Density-matrix bounds for H₂CSCH₂ as the C1–S bond stretches, (6e, 6o)

The model geometry is planar C2v, with these bond lengths in Å: each C–S 1.63; C1–H1, C2–H4 1.08; C1–H2, C2–H3 1.09. Angles: C2–S–C1 116°, H1–C1–S 116°, H2–C1–S 124°. Dihedral: C2–S–C1–H1 180°. From there C1–S is set to r = 1.63, 2, 2.4, 2.8, 3.3 and 4.1 Å, the pieces moving rigidly. At each point H is the Coulomb Hamiltonian of 6 electrons in the 6 natural orbitals of a ¹A′ CASSCF/cc-pVDZ solution, with 13 inner orbitals (11 a′, 2 a″) kept full. This finite model is defined by its integrals in double precision, and its lower bounds say nothing about the continuum.

Orbitals at 1.63 Å (Cs labels; main atomic weights):
1 (a′): σ(C1–S, C2–H4); S 3p 25%, H4 1s 21%, C2 2p 21%
2 (a′): σ(C1–S, C2–H4); S 3p 25%, C2 2p 21%, H4 1s 21%
3 (a″): nonbonding π; C1 2p 52%, C2 2p 44%
4 (a″): π*(C–S); C1 2p 36%, C2 2p 34%
5 (a′): σ*(C1–S, C2–H4); H4 1s 21%, S 3p 20%, C1 2p 20%
6 (a′): σ*(C2–H4); H4 1s 33%, C2 2p 20%, S 3p 13%

E(r) is H's lowest singlet eigenvalue, in millihartree (mEh) from −475.473 hartree. The correlation energy will mean its depth below the restricted Hartree–Fock solution of H that is reached from Φ, the closed-shell determinant of these orbitals with most weight in that state. How do the lower bounds hold up along this path, and do MP2 or coupled cluster fall below them?

Energy bounds are rounded outwards (lower ones down, upper ones up), and MP2, CCSD and CCSD(T) energies towards E. The bounds' gaps, and the percentages that follow, come from the printed numbers.

⟨H⟩ is linear in the one- and two-electron density matrices (the moments), so its minimum under conditions that every state obeys is a lower bound, here certified in interval arithmetic. The minimizing moments are called the optimum. With annihilators a, occupations n = a†a and their total N, ⟨B†B⟩ ≥ 0 for any linear combination B of monomials aa (D), a†a† (Q) or a†a (G). For aaa (T1) or a†aa (T2), the three-electron terms cancel in ⟨B†B + BB†⟩ ≥ 0. The moments are spin-invariant, and obey the sum rules ⟨X(N − 6)⟩ = ⟨XS_z⟩ = 0 for X = 1 or a†a.

Full CI gives the trial state Ψ (¹A′), which is numerically exact, so the gaps below are the lower bounds' own slack.
r | natural occupations | weight of Φ | correlation energy | E ≤
1.63 Å | 1.98 1.98 1.83 0.17 0.02 0.02 | 0.90 | 78.8 | −78.873
2 Å | 1.98 1.95 1.62 0.38 0.05 0.02 | 0.78 | 123 | −45.086
2.4 Å | 1.98 1.82 1.34 0.66 0.18 0.02 | 0.60 | 176 | 11.044
2.8 Å | 1.98 1.56 1.14 0.86 0.44 0.02 | 0.42 | 211 | 40.291
3.3 Å | 1.98 1.27 1.05 0.95 0.73 0.02 | 0.28 | 227 | 50.952
4.1 Å | 1.98 1.08 1.01 0.99 0.92 0.02 | 0.21 | 236 | 53.634

Lower bounds, with each gap as a share of the correlation energy:
r | DQ | DQG | DQG+T1 | DQG+T1+T2
1.63 Å | −214.0 (171%) | −83.74 (6.2%) | −79.808 (1.2%) | −78.963 (0.11%)
2 Å | −356 (253%) | −52.35 (5.9%) | −46.580 (1.2%) | −45.355 (0.22%)
2.4 Å | −467 (272%) | 3.47 (4.3%) | 9.761 (0.73%) | 10.740 (0.17%)
2.8 Å | −494 (253%) | 34.12 (2.9%) | 39.630 (0.31%) | 40.170 (0.057%)
3.3 Å | −508 (246%) | 47.81 (1.4%) | 50.705 (0.11%) | 50.924 (0.012%)
4.1 Å | −528 (246%) | 52.278 (0.57%) | 53.537 (0.041%) | 53.631 (0.0013%)
mean seconds | 0.03 | 0.06 | 0.1 | 0.5

Next is the DQG optimum, uncertified. An eigenvalue is the least value of a condition's mean square over B with coefficients of norm 1 (– if above −10⁻⁵).
r | DQG gap | largest difference from Ψ's occupations | T1 eigenvalue | T2 eigenvalue | gap closed by T1
1.63 Å | 4.867 | 0.0062 | −0.0042 | −0.0073 | 81%
2 Å | 7.264 | 0.016 | −0.0098 | −0.018 | 79%
2.4 Å | 7.574 | 0.050 | −0.019 | −0.031 | 83%
2.8 Å | 6.171 | 0.031 | −0.043 | −0.070 | 89%
3.3 Å | 3.142 | 0.053 | −0.066 | −0.10 | 92%
4.1 Å | 1.356 | 0.027 | −0.071 | −0.11 | 93%

At 1.63 Å, Ψ has the leading weights |222000⟩ 0.899, |220200⟩ 0.078, |112011⟩ 0.0048 (digits are occupations of that point's natural orbitals, in order). The DQG optimum violates T1, for example on orbitals 1 [σ(C1–S, C2–H4)], 3 [nonbonding π], 4 [π*(C–S)] and 5 [σ*(C1–S, C2–H4)]. Take B₁ = a₅↑a₃↓a₃↑ and B₂ = a₄↑a₃↑a₁↓ (braces are anticommutators).
rounded mean of | Ψ | DQG
{B₁†, B₁} = n₃↑n₃↓n₅↑ + (1−n₃↑)(1−n₃↓)(1−n₅↑) = 1 − n₃↑ − n₃↓ − n₅↑ + n₃↑n₃↓ + n₃↑n₅↑ + n₃↓n₅↑ | 0.0851 | 0.0873
{B₂†, B₂} = n₁↓n₃↑n₄↑ + (1−n₁↓)(1−n₃↑)(1−n₄↑) | 0.0011 | 0.0001
{B₁†, B₂} = −[n₃↑ + (1−n₃↑)]a†₃↓a†₅↑a₄↑a₁↓ = −a†₃↓a†₅↑a₄↑a₁↓ | 0.0067 | 0.0111
In the last column the cross term's size exceeds the Cauchy–Schwarz limit √(0.0873×0.0001) = 0.0030. For B = B₁ − 5B₂, ⟨B†B + BB†⟩ = 0.0873 + 25×0.0001 − 10×0.0111 = −0.0212, against 0.0456 in Ψ. Alone, this 2×2 block gives E ≥ −83.66, closing 1.6% of the gap.

That optimum also violates T2, for example on orbitals 2 [σ(C1–S, C2–H4)], 3 [nonbonding π] and 4 [π*(C–S)]. Take B₁ = a†₂↓a₄↓a₃↑ and B₂ = a†₂↑a₄↑a₃↑.
rounded mean of | Ψ | DQG
{B₁†, B₁} = (1−n₂↓)n₃↑n₄↓ + n₂↓(1−n₃↑)(1−n₄↓) = n₂↓ − n₂↓n₃↑ − n₂↓n₄↓ + n₃↑n₄↓ | 0.0026 | 0.0010
{B₂†, B₂} = (1−n₂↑)n₃↑n₄↑ + n₂↑(1−n₃↑)(1−n₄↑) | 0.0012 | −0.0003
{B₁†, B₂} = −[n₃↑ + (1−n₃↑)]a†₂↑a†₄↓a₄↑a₂↓ = −a†₂↑a†₄↓a₄↑a₂↓ | −0.0008 | −0.0018
The last column's −0.0003 for B₂ is already impossible, and the cross term makes it worse. For B = B₁ + B₂, ⟨B†B + BB†⟩ = 0.0010 − 0.0003 − 2×0.0018 = −0.0029, against 0.0022 in Ψ. Alone, this 2×2 block gives E ≥ −83.66, closing 1.6% of the gap.

At 2.4 Å, where the DQG gap is largest in mEh, Ψ has the leading weights |222000⟩ 0.605, |220200⟩ 0.279, |202020⟩ 0.041. The DQG optimum violates T2, for example on orbitals 2 [σ(C1–S)], 3 [mixed π], 4 [π*(C–S)] and 5 [σ*(C1–S)]. Take B₁ = a†₂↓a₃↓a₃↑ and B₂ = a†₅↓a₄↓a₃↑.
rounded mean of | Ψ | DQG
{B₁†, B₁} = (1−n₂↓)n₃↑n₃↓ + n₂↓(1−n₃↑)(1−n₃↓) = n₂↓ − n₂↓n₃↑ − n₂↓n₃↓ + n₃↑n₃↓ | 0.323 | 0.314
{B₂†, B₂} = n₃↑n₄↓(1−n₅↓) + (1−n₃↑)(1−n₄↓)n₅↓ | 0.014 | 0.007
{B₁†, B₂} = [n₃↑ + (1−n₃↑)]a†₃↓a†₅↓a₄↓a₂↓ = a†₃↓a†₅↓a₄↓a₂↓ | −0.060 | −0.069
In the last column the cross term's size exceeds the Cauchy–Schwarz limit √(0.314×0.007) = 0.047. For B = B₁ + 4B₂, ⟨B†B + BB†⟩ = 0.314 + 16×0.007 − 8×0.069 = −0.126, against 0.067 in Ψ. Alone, this 2×2 block gives E ≥ 3.75, closing 3.7% of the gap.

That optimum also violates T1, for example on orbitals 2 [σ(C1–S)], 3 [mixed π], 4 [π*(C–S)] and 5 [σ*(C1–S)]. Take B₁ = a₅↑a₃↓a₃↑ and B₂ = a₄↑a₃↓a₂↑.
rounded mean of | Ψ | DQG
{B₁†, B₁} = n₃↑n₃↓n₅↑ + (1−n₃↑)(1−n₃↓)(1−n₅↑) = 1 − n₃↑ − n₃↓ − n₅↑ + n₃↑n₃↓ + n₃↑n₅↑ + n₃↓n₅↑ | 0.323 | 0.313
{B₂†, B₂} = n₂↑n₃↓n₄↑ + (1−n₂↑)(1−n₃↓)(1−n₄↑) | 0.014 | 0.009
{B₁†, B₂} = [n₃↓ + (1−n₃↓)]a†₃↑a†₅↑a₄↑a₂↑ = a†₃↑a†₅↑a₄↑a₂↑ | −0.060 | −0.069
In the last column the cross term's size exceeds the Cauchy–Schwarz limit √(0.313×0.009) = 0.053. For B = B₁ + 4B₂, ⟨B†B + BB†⟩ = 0.313 + 16×0.009 − 8×0.069 = −0.095, against 0.067 in Ψ. Alone, this 2×2 block gives E ≥ 3.72, closing 3.3% of the gap.

At 4.1 Å, Ψ has the leading weights |211110⟩ 0.244, |222000⟩ 0.210, |220200⟩ 0.204. The DQG optimum violates T1, for example on orbitals 2 [σ(C1–S)], 3 [mixed π], 4 [π*(C–S)] and 5 [σ*(C1–S)]. Take B₁ = a₅↑a₃↓a₃↑ and B₂ = a₄↑a₃↑a₂↓.
rounded mean of | Ψ | DQG
{B₁†, B₁} = n₃↑n₃↓n₅↑ + (1−n₃↑)(1−n₃↓)(1−n₅↑) = 1 − n₃↑ − n₃↓ − n₅↑ + n₃↑n₃↓ + n₃↑n₅↑ + n₃↓n₅↑ | 0.376 | 0.498
{B₂†, B₂} = n₂↓n₃↑n₄↑ + (1−n₂↓)(1−n₃↑)(1−n₄↑) | 0.164 | 0.013
{B₁†, B₂} = −[n₃↑ + (1−n₃↑)]a†₃↓a†₅↑a₄↑a₂↓ = −a†₃↓a†₅↑a₄↑a₂↓ | −0.248 | −0.181
In the last column the cross term's size exceeds the Cauchy–Schwarz limit √(0.498×0.013) = 0.080. For B = B₁ + 2B₂, ⟨B†B + BB†⟩ = 0.498 + 4×0.013 − 4×0.181 = −0.174, against 0.040 in Ψ. Alone, this 2×2 block, the better of two tried, gives E ≥ 52.409, closing 9.7% of the gap.

MP2, CCSD (iterated from the CISD amplitudes) and CCSD(T) are floating-point values for the same H, on the restricted Hartree–Fock solution that Φ relaxes to. A value below a lower bound is marked with the first rung that shows it. A – means that the method was not run, the reference being too poor, or did not converge. Unmarked values lie above E.
r | HOMO–LUMO gap (hartree) | MP2 | CCSD | CCSD(T)
1.63 Å | 0.39 | −56.1 | −78.44 | −78.57
2 Å | 0.29 | −8.9 | −42.7 | −44.79
2.4 Å | 0.22 | 90.5 | 18.9 | −17.6 < DQG
2.8 Å | 0.21 | 221.5 | 60.6 | −645.4 < DQ
3.3 Å | 0.23 | 263.1 | – | –
4.1 Å | 0.26 | 276.5 | – | –
CCSD(T) is below this H's exact energy at 2.4 Å and 2.8 Å, at 2.8 Å by at least 40.170 − (−645.4) = 685.57 mEh (325% of the correlation energy).

One point's lower bound and another's upper bound enclose E(4.1 Å) − E(1.63 Å), which the trial energies put at 132.507.
conditions | at least | at most | width over that
DQG | 52.278 − (−78.873) = 131.151 | 53.634 − (−83.74) = 137.374 | 4.7%
DQG+T1 | 53.537 − (−78.873) = 132.41 | 53.634 − (−79.808) = 133.442 | 0.78%
DQG+T1+T2 | 53.631 − (−78.873) = 132.504 | 53.634 − (−78.963) = 132.597 | 0.070%
DQG proves that 1.63 Å is the lowest of these points in this orbital space, whereas DQ cannot rule out 2 Å, 2.4 Å, 2.8 Å, 3.3 Å or 4.1 Å.